Lowest level of a polyomino of 18 squares with free and hard walls

· · · A B · ·
C D E F G H I
J K L M N O P
Q R · · · · ·

In the union of these 18 unit squares, a particle has the energy ∫|∇ψ|² + ∮αψ², so that ∂ψ/∂n + αψ = 0 on the boundary. Here α = ∞ (hard, ψ = 0) along the right of B; and α = 0 (free, or Neumann) on every other wall. Bound the lowest eigenvalue λ, in the continuum. How does λ respond to a change of one wall?

Bounds are rounded outwards (lower ones down, upper ones up). Gaps come from the printed bounds.

Along a straight run of squares, the energy per unit probability is at least the lowest level of an interval with the same length and end coefficients.

direction | runs | length | α at the ends | level ≥
along x | AB | 2 | 0, ∞ | 0.6168
along x | CDEFGHI, JKLMNOP | 7 | 0, 0 | 0
along x | QR | 2 | 0, 0 | 0
along y | AFM, BGN, CJQ, DKR | 3 | 0, 0 | 0
along y | EL, HO, IP | 2 | 0, 0 | 0

No square's two runs are cheaper than C's, so slicing gives only λ ≥ 0.

From above, try a piecewise bilinear ψ with these corner values:

 ·  ·  ·  7  5  0  ·  ·
19 18 16 10  6  0  5  5
19 19 16 12  8  6  5  5
20 19 17 13  9  7  6  6
20 20 19  ·  ·  ·  ·  ·

Summed over A to R, ∫|∇ψ|² = (82 + 184 + 4 + 40 + 160 + 120 + 208 + 114 + 0 + 4 + 40 + 102 + 102 + 30 + 12 + 6 + 4 + 28)/6 = 620/3 and ∫ψ² = (1804 + 364 + 12658 + 10732 + 6640 + 2976 + 1000 + 624 + 900 + 13342 + 11362 + 7620 + 4020 + 2040 + 1302 + 1092 + 14044 + 12670)/36 = 52595/18. So λ ≤ 744/10519 ≤ 0.07073.

Hersch's method gives each shared edge its own number p, and adds p∫ψ² over that edge to the energy on one side and −p∫ψ² on the other, which changes nothing in total. Each square then separates into intervals with these Robin coefficients at their ends (α at walls), and λ is at least the lowest square's level. The table gives each interval's two coefficients and its ground state, with rounded constants and coordinates measured within the square, and adds up the exact levels, each rounded down.

square | x ends: ground state | y ends: ground state | level ≥
A | (0, 0.48): cos(0.642x) | (−0.329, 0): cosh(0.607(1−y)) | 0.4121 − 0.3685 = 0.0436
B | (−0.48, ∞): sin(1.19(1−x)) | (−0.962, 0): cosh(1.17(1−y)) | 1.4073 − 1.3643 = 0.0430
C | (0, 0.063): cos(0.248x) | (−0.018, 0): cosh(0.135(1−y)) | 0.0616 − 0.0182 = 0.0434
D | (−0.063, 0.138): cos(0.254x + 0.24) | (−0.021, 0): cosh(0.145(1−y)) | 0.0646 − 0.0212 = 0.0434
E | (−0.138, 0.282): cos(0.317x + 0.41) | (−0.055, 0): cosh(0.237(1−y)) | 0.1002 − 0.0561 = 0.0441
F | (−0.282, 0.245): cosh(0.328(1−x) + 0.97) | (−0.126, 0.329): cos(0.389y + 0.31) | −0.1075 + 0.1512 = 0.0437
G | (−0.245, −0.222): cosh(0.697(1−x) − 0.33) | (−0.144, 0.962): cos(0.728y + 0.20) | −0.4860 + 0.5296 = 0.0436
H | (0.222, −0.058): cos(0.378x − 0.53) | (−0.096, 0): cosh(0.315(1−y)) | 0.1432 − 0.0992 = 0.0440
I | (0.058, 0): cos(0.239(1−x)) | (−0.013, 0): cosh(0.114(1−y)) | 0.0568 − 0.0131 = 0.0437
J | (0, 0.045): cos(0.211x) | (−0.018, 0.018): exp(−0.018y) | 0.0443 − 0.0004 = 0.0439
K | (−0.045, 0.151): cos(0.310x + 0.14) | (−0.071, 0.021): cosh(0.229(1−y) + 0.092) | 0.0957 − 0.0524 = 0.0433
L | (−0.151, 0.165): sinh(0.104(1−x) + 0.74) | (0, 0.055): cos(0.232y) | −0.0109 + 0.0540 = 0.0431
M | (−0.165, 0.107): cosh(0.278(1−x) + 0.41) | (0, 0.126): cos(0.348y) | −0.0772 + 0.1208 = 0.0436
N | (−0.107, 0.018): cosh(0.306(1−x) + 0.059) | (0, 0.144): cos(0.371y) | −0.0937 + 0.1373 = 0.0436
O | (−0.018, −0.031): cosh(0.222x − 0.081) | (0, 0.096): cos(0.305y) | −0.0493 + 0.0930 = 0.0437
P | (0.031, 0): cos(0.175(1−x)) | (0, 0.013): cos(0.114y) | 0.0306 + 0.0129 = 0.0435
Q | (0, 0.026): cos(0.161x) | (0, 0.018): cos(0.134y) | 0.0257 + 0.0178 = 0.0435
R | (−0.026, 0): cosh(0.162(1−x)) | (0, 0.071): cos(0.263y) | −0.0263 + 0.0693 = 0.0430

Hence λ ≥ 0.0430, set by B and R. Subdividing tightens this. Each row below uses the optimal p on its grid for the lower bound, and Rayleigh–Ritz with piecewise biquadratic functions for the upper one. Graded parts grow as 1:3:5:… from both ends.

parts per side | numbers p | functions | lower | upper | gap/upper | time
1 | 25 | 92 | 0.0436 | 0.0621 | 30% | 8 ms
2 equal | 122 | 328 | 0.0484 | 0.0601 | 19% | 20 ms
4 graded | 532 | 1232 | 0.0529 | 0.0581 | 9.0% | 50 ms
8 graded | 2216 | 4768 | 0.0550 | 0.0573 | 4.0% | 0.2 s
16 graded | 9040 | 18752 | 0.05602 | 0.05689 | 1.5% | 1.2 s

With a single wall changed, the same two methods give these enclosures of λ, for six of the ten walls.

wall | α | lower | upper
top of HI | 0 → ∞ | 0.07094 | 0.07102
bottom of QR | 0 → ∞ | 0.1547 | 0.1597
top of AB | 0 → ∞ | 0.07216 | 0.07303
bottom of LMNOP | 0 → ∞ | 0.2365 | 0.2451
left of CJQ | 0 → ∞ | 0.1711 | 0.1770
left of A | 0 → ∞ | 0.0880 | 0.0909